A sum of squares for the XXZ model on an infinite chain of period two

Each site has a spin ½ with Pauli matrices X, Y, Z, and a string is a product of these. H is the sum of h over all shifts of the site numbers by multiples of 2. Enclose the ground-state energy per cell, e₀, for
  h = 2X₁X₂ + 2Y₁Y₂ + 3X₂X₃ + 3Y₂Y₃ − 3Z₁Z₂ − Z₂Z₃

Bounds are rounded outwards (lower ones down, upper ones up). Unless stated otherwise, percentages come from the rounded numbers as printed.

Giving each term its own lowest eigenvalue, e₀ ≥ −14. The aim is to write the energy as a constant plus squares A†A, whose means cannot be negative. H is unchanged by shifts. Average the ground state over them, and write ≃ between operators that then have equal means. In A†A, two strings with real coefficients leave a cross term only if they commute, and a relative factor i reverses that. Take
  A₁ = 9 + Z₂Z₃ + 5X₃X₄ + 5Y₃Y₄ − 11Z₃Z₄ + 3Z₄Z₅ − 4iZ₃Y₄X₅ + 4iZ₃X₄Y₅
    A₁†A₁ = 294 + 18Z₂Z₃ + 200X₃X₄ + 200Y₃Y₄ − 248Z₃Z₄ + 22Z₄Z₅ − 22Z₂Z₄ + 6Z₂Z₃Z₄Z₅ + 40Y₃Y₅ + 40X₃X₅ − 66Z₃Z₅ + 88X₄X₅ + 88Y₄Y₅ ≃ 294 + 40Z₂Z₃ + 200X₁X₂ + 200Y₁Y₂ − 248Z₁Z₂ − 22Z₂Z₄ + 6Z₂Z₃Z₄Z₅ + 40Y₁Y₃ + 40X₁X₃ − 66Z₁Z₃ + 88X₂X₃ + 88Y₂Y₃
  A₂ = 10 + 5X₂X₃ + 5Y₂Y₃ − 2X₁X₃ − 2Y₁Y₃ + 3Z₃Z₅
    A₂² = 167 + 100X₂X₃ + 100Y₂Y₃ − 40X₁X₃ − 40Y₁Y₃ + 60Z₃Z₅ − 50Z₂Z₃ − 20X₁X₂ − 20Y₁Y₂ − 8Z₁Z₃ ≃ 167 + 100X₂X₃ + 100Y₂Y₃ − 40X₁X₃ − 40Y₁Y₃ + 52Z₁Z₃ − 50Z₂Z₃ − 20X₁X₂ − 20Y₁Y₂
  A₃ = 4X₂ + 4X₃ + iZ₁Y₂ + 5iY₂Z₃ + 5iZ₂Y₃ + 2iY₃Z₄
    A₃†A₃ = 87 + 82X₂X₃ − 8Z₁Z₂ − 80Z₂Z₃ + 80Y₂Y₃ − 16Z₃Z₄ + 10Z₁Z₃ + 4Z₁Y₂Y₃Z₄ + 20Z₂Z₄ ≃ 87 + 82X₂X₃ − 24Z₁Z₂ − 80Z₂Z₃ + 80Y₂Y₃ + 10Z₁Z₃ + 4Z₁Y₂Y₃Z₄ + 20Z₂Z₄
Let W = A₁†A₁ + A₂² + A₃†A₃, and compare it with the energy term by term:
operator | coefficient in W | in 90h
X₁X₂ | 200 − 20 = 180 | 180
Y₁Y₂ | 200 − 20 = 180 | 180
X₂X₃ | 88 + 100 + 82 = 270 | 270
Y₂Y₃ | 88 + 100 + 80 = 268 | 270
Z₁Z₂ | −248 − 24 = −272 | −270
Z₂Z₃ | 40 − 50 − 80 = −90 | −90
Z₂Z₄ | −22 + 20 = −2 | 0
Z₂Z₃Z₄Z₅ | 6 | 0
Y₁Y₃ | 40 − 40 = 0 | 0
X₁X₃ | 40 − 40 = 0 | 0
Z₁Z₃ | −66 + 52 + 10 = −4 | 0
Z₁Y₂Y₃Z₄ | 4 | 0
1 | 294 + 167 + 87 = 548 | 0
So 90h ≃ W − 548 + 2Y₂Y₃ + 2Z₁Z₂ + 2Z₂Z₄ − 6Z₂Z₃Z₄Z₅ + 4Z₁Z₃ − 4Z₁Y₂Y₃Z₄. As ⟨W⟩ ≥ 0 and no string's mean exceeds 1 in size, e₀ ≥ (−548 − 2 − 2 − 2 − 6 − 4 − 4)/90 = −284/45 ≥ −6.3112.

For an upper bound, take the state (unnormalized, with Z = 1 on ↑), repeated every two sites:
  3|↑↑⟩ − 5|↑↓⟩ + 5|↓↑⟩ − 3|↓↓⟩ on sites 2 and 3, with ⟨X₂⟩ = 15/17, ⟨Y₂⟩ = ⟨Z₂⟩ = ⟨Y₃⟩ = ⟨Z₃⟩ = 0, ⟨X₃⟩ = −15/17, ⟨X₂X₃⟩ = −1, ⟨Y₂Y₃⟩ = ⟨Z₂Z₃⟩ = −8/17
A term's mean is the product of its parts' means in the blocks. This gives ⟨h⟩ = 2·(−15/17)·(15/17) + 3·(−1) + 3·(−8/17) + 8/17 = −1589/289 ≤ −5.4982.

Hence −6.3112 ≤ e₀ ≤ −5.4982, a gap of 15% of the trial energy's depth below the spectrum's mean (at 0). A ring of 12 sites gives −5.937 (uncertified). Of the unrounded lower bound's slack in that ring, in shares rounded to add up, the squares in turn hold 34%, 25%, 4%, and the leftover terms 37%.